The best order of 7 unequal inverse-square repellers on a ring

7 classical particles move on a circle of radius 1: 3 of kind A (charge q = 2), 3 of kind B (charge q = 3) and 1 of kind C (charge q = 4). A pair at chord distance r adds qq′/r². Find the order in the ground state, and enclose its energy E₀.

Bounds, including the cost of other orders, are rounded outwards (lower ones down, upper ones up), and the closest rival's energy down and its slack up. Percentages come from the printed bounds.

Clusters first. Each pair is best off diametrically opposite, which gives AA 3 × 1, AB 9 × 1.5, AC 3 × 2, BB 3 × 2.25, BC 3 × 3. So E₀ ≥ 38.25. The sum of a triple's three such pair energies has the minimum (certified as below) AAA 4.000 (×1), AAB 5.303 (×9), AAC 6.562 (×3), ABB 6.956 (×9), ABC 8.552 (×9), BBB 9.000 (×1), BBC 10.968 (×3). Each pair lies in 5 triples, and dividing the total by 5 gives E₀ ≥ 50.57. The 35 clusters of 4, divided by 10, give 62.84. The 21 clusters of 5, divided by 10, give 75.13.

In a fixed cyclic order a pair's angle θ stays between 0 and 2π, and with r = 2 sin(θ/2) its energy has a second derivative of at least (1/8)qq′. Under shifts δ with Σqδ = 0, the pairs' Taylor terms ½ × (1/8)qq′(δ − δ′)² add up to (19/16)Σqδ², as Σq = 19. So trial angles with net torques G (per radian) bound their whole order by E ≥ E_trial − Σ (4/19)G²/q. Take ABABBAC at 0, 49.4, 98.5, 147.8, 202.8, 252.3, 306.2 degrees. For each later particle, a row gives the distance, the pair energy and the torque on that particle, each calculated from the angles.
A₁ | 0.836, 8.590431, 18.677 | 1.515, 1.74245, 1.501 | 1.922, 1.624965, 0.469 | 1.961, 1.560985, −0.315 | 1.615, 1.533703, −1.12 | 0.905, 9.770531, −19.259
B₂ | 0.831, 8.689124, 19.023 | 1.514, 3.926417, 3.389 | 1.946, 2.375731, 0.562 | 1.96, 1.561536, −0.316 | 1.567, 4.884598, −3.871
A₃ | 0.834, 8.623128, 18.791 | 1.579, 2.405776, 1.869 | 1.948, 1.054153, 0.245 | 1.942, 2.121573, −0.523
B₄ | 0.923, 10.552888, 20.272 | 1.581, 2.399271, 1.858 | 1.965, 3.109168, 0.593
B₅ | 0.837, 8.557933, 18.564 | 1.57, 4.871127, 3.847
A₆ | 0.906, 9.737012, 19.151
particle | G | slack
A₁ | 0.047 | 0.00023
B₂ | −0.11 | 0.00085
A₃ | 0.142 | 0.0021
B₄ | −0.074 | 0.00038
B₅ | −0.023 | 3.7×10⁻⁵
A₆ | 0.08 | 0.00067
C₇ | −0.062 | 0.00020
The rows' pair energies sum to 24.823065 + 21.437406 + 14.20463 + 16.061327 + 13.42906 + 9.737012. The minimum for ABABBAC is therefore in [99.6880, 99.6925].

trial for ABABBAC | lower | upper | gap/E₀
equal spacing | 87 | 101 | 14%
equilibrium rounded to 5° | 90.1 | 100.1 | 10%
equilibrium rounded to 1° | 99.23 | 99.71 | 0.48%
equilibrium rounded to 0.1° | 99.6880 | 99.6925 | 0.0045%
Measured from the final upper bound, the cluster bounds leave 62%, 49%, 37% and 25%.

The closest rival, AABBBAC, taken at 0, 43.8, 92.9, 148, 203.1, 252.7, 306.5, has the torques −0.021, 0.098, −0.045, −0.095, 0.16, −0.095, −0.002, so it can't go below its energy less its slack, 99.7764 − 0.0046 = 99.7718. Certifying all 10 orders (up to rotation and reflection) at their equilibria, in interval arithmetic, took under 0.01 s.
rank | order | spacings, each to the nearest degree | E, at least
1 | ABABBAC | 49, 49, 49, 55, 50, 54, 54 | 99.69239
2 | AABBBAC | 44, 49, 55, 55, 50, 54, 54 | 99.7763
3 | ABABABC | 49, 49, 49, 49, 49, 60, 54 | 99.7834
4 | AABBABC | 44, 49, 55, 49, 49, 60, 54 | 99.854
5 | AABBACB | 44, 49, 55, 50, 54, 60, 49 | 99.874
6 | AABABBC | 44, 49, 49, 49, 55, 60, 54 | 99.881
7 | AABACBB | 44, 49, 49, 54, 60, 55, 49 | 99.902
8 | AABABCB | 44, 49, 49, 49, 60, 60, 49 | 99.976
9 | AAABBBC | 44, 43, 49, 55, 55, 60, 54 | 100.004
10 | AAABBCB | 43, 43, 49, 55, 60, 60, 49 | 100.115
The first equilibrium's energy is at most 99.69240. So 99.69239 ≤ E₀ ≤ 99.69240, and the ground state is ABABBAC. Any inequivalent order costs at least 0.083 more, about 0.083% of E₀.